The spectral gap from a supersymmetric partner

(a) On the line let W = 2 tanh³x − (3/4) tanh²x + tanh x and H₋ = −d²/dx² + W² − W′. Bound the gap Δ above its ground state.
(b) As in (a), with W = 2 tanh³x − (3/4) tanh²x + 2 tanh x.

Bounds are rounded outwards (lower ones down, upper ones up). Percentages come from the rounded numbers as printed.

(a) With Q = d/dx + W, H₋ = Q†Q annihilates the normalizable exp(−∫W). QQ† has the same spectrum without that zero, so Δ is the lowest level of H = QQ† = −d²/dx² + V, with V = W² + W′. Put t = tanh x ∈ (−1, 1), so that t′ = 1 − t² and V = 4t⁶ − 3t⁵ − 23t⁴/16 + 6t² − 3t/2 + 1, which tends to 225/16 on the left and 81/16 on the right.

The Bakry–Émery bound Δ ≥ inf 2W′ says nothing, as 2W′ = −12t⁴ + 3t³ + 10t² − 3t + 2 gets down to 0.

For real w(x), integrating ‖ψ′ + wψ‖² by parts gives H = A†A + U, with A = d/dx + w and U = V + w′ − w². As A†A ≥ 0, Δ ≥ inf U, and a number lies under U if the difference can be written with no negative term.

With w = at, U = 4t⁶ − 3t⁵ − 23t⁴/16 + (−a² − a + 6)t² − 3t/2 + a + 1, and inf U is largest near a = 1.46. For w = 3t/2,
  w′ = 3/2 − 3t²/2 and w² = 9t²/4
  U = 4t⁶ − 3t⁵ − 23t⁴/16 + 9t²/4 − 3t/2 + 5/2
  U − 13/6 = 4t⁶ − 3t⁵ − 23t⁴/16 + 9t²/4 − 3t/2 + 1/3 = (t − 2/3)²[(t − 1/3)²[4(t + 5/8)² + 11/9] + (t/8 + 181/432)] + (7/729 − t/162) ≥ 0
so Δ ≥ 13/6 > 2.1666.

With w = bt + a, U = 4t⁶ − 3t⁵ − 23t⁴/16 + (−b² − b + 6)t² − (2ab + 3/2)t − a² + b + 1, and inf U is largest near a = −0.438 and b = 1.87. For w = 37t/20 − 17/40,
  w′ = 37/20 − 37t²/20 and w² = 1369t²/400 − 629t/400 + 289/1600
  U = 4t⁶ − 3t⁵ − 23t⁴/16 + 291t²/400 + 29t/400 + 4271/1600
  U − 133/50 = (t − 4/5)²[4t²(t + 17/40)² + (18/25)(t + 11/120)² + 131/80000] + t²/128 + (t/3125 + 891/200000) ≥ 0
so Δ ≥ 133/50 = 2.66.

No orthogonality is needed for an upper bound on the partner. Take ψ = φ = e^(x/2) sech²x, so that ψ′/φ = 1/2 − 2t. Averaging over the normalized φ², (n + 4)⟨tⁿ⁺¹⟩ = n⟨tⁿ⁻¹⟩ + ⟨tⁿ⟩, so ⟨t⟩ = 1/4, ⟨t²⟩ = 1/4, ⟨t⁴⟩ = 1/8, ⟨t⁵⟩ = 5/64 and ⟨t⁶⟩ = 5/64. Then
  kinetic = ⟨4t² − 2t + 1/4⟩ = 1 − 1/2 + 1/4 = 3/4
  potential = ⟨4t⁶ − 3t⁵ − 23t⁴/16 + 6t² − 3t/2 + 1⟩ = 5/16 − 15/64 − 23/128 + 3/2 − 3/8 + 1 = 259/128
and Δ ≤ 3/4 + 259/128 = 355/128 < 2.7735.

So 2.6600 ≤ Δ ≤ 2.7735, a gap of 4.1% of Δ itself. Numerically (uncertified) Δ ≈ 2.76958. On the same scale the lower bounds 2.1666 and 2.6600 miss it by 22% and 4.0%, and the upper by 0.14%.

(b) Put t = tanh x ∈ (−1, 1), so that t′ = 1 − t² and V = 4t⁶ − 3t⁵ + 41t⁴/16 − 3t³/2 + 8t² − 3t/2 + 2, which tends to 361/16 on the left and 169/16 on the right.

The Bakry–Émery bound Δ ≥ inf 2W′ says nothing, as 2W′ = −12t⁴ + 3t³ + 8t² − 3t + 4 gets down to 0.

With w = at, U = 4t⁶ − 3t⁵ + 41t⁴/16 − 3t³/2 + (−a² − a + 8)t² − 3t/2 + a + 2, and inf U is largest near a = 2.03. For w = 2t,
  w′ = 2 − 2t² and w² = 4t²
  U = 4t⁶ − 3t⁵ + 41t⁴/16 − 3t³/2 + 2t² − 3t/2 + 4
  U − 11/3 = 4t⁴(t − 3/8)² + 2t²(t − 3/8)² + (27/16)(t − 4/9)² + t²/32 ≥ 0
so Δ ≥ 11/3 > 3.6666.

With w = bt + a, U = 4t⁶ − 3t⁵ + 41t⁴/16 − 3t³/2 + (−b² − b + 8)t² − (2ab + 3/2)t − a² + b + 2, and inf U is largest near a = −0.359 and b = 2.46. For w = 12t/5 − 7/20,
  w′ = 12/5 − 12t²/5 and w² = 144t²/25 − 42t/25 + 49/400
  U = 4t⁶ − 3t⁵ + 41t⁴/16 − 3t³/2 − 4t²/25 + 9t/50 + 1711/400
  U − 17/4 = 4t⁴(t − 3/8)² + (t + 1/5)²[2(t − 23/40)² + 3/160] + 3/10000 ≥ 0
so Δ ≥ 17/4 = 4.25.

Take ψ = φ = e^(x/2) (sech x)^(11/4), so that ψ′/φ = 1/2 − 11t/4. Averaging over the normalized φ², (n + 11/2)⟨tⁿ⁺¹⟩ = n⟨tⁿ⁻¹⟩ + ⟨tⁿ⟩, so ⟨t⟩ = 2/11, ⟨t²⟩ = 2/11, ⟨t³⟩ = 4/55, ⟨t⁴⟩ = 4/55, ⟨t⁵⟩ = 8/209 and ⟨t⁶⟩ = 8/209. Then
  kinetic = ⟨121t²/16 − 11t/4 + 1/4⟩ = 11/8 − 1/2 + 1/4 = 9/8
  potential = ⟨4t⁶ − 3t⁵ + 41t⁴/16 − 3t³/2 + 8t² − 3t/2 + 2⟩ = 32/209 − 24/209 + 41/220 − 6/55 + 16/11 − 3/11 + 2 = 1253/380
and Δ ≤ 9/8 + 1253/380 = 3361/760 < 4.4224.

So 4.2500 ≤ Δ ≤ 4.4224, a gap of 3.9% of Δ itself. Numerically (uncertified) Δ ≈ 4.41624. On the same scale the lower bounds 3.6666 and 4.2500 miss it by 17% and 3.8%, and the upper by 0.14%.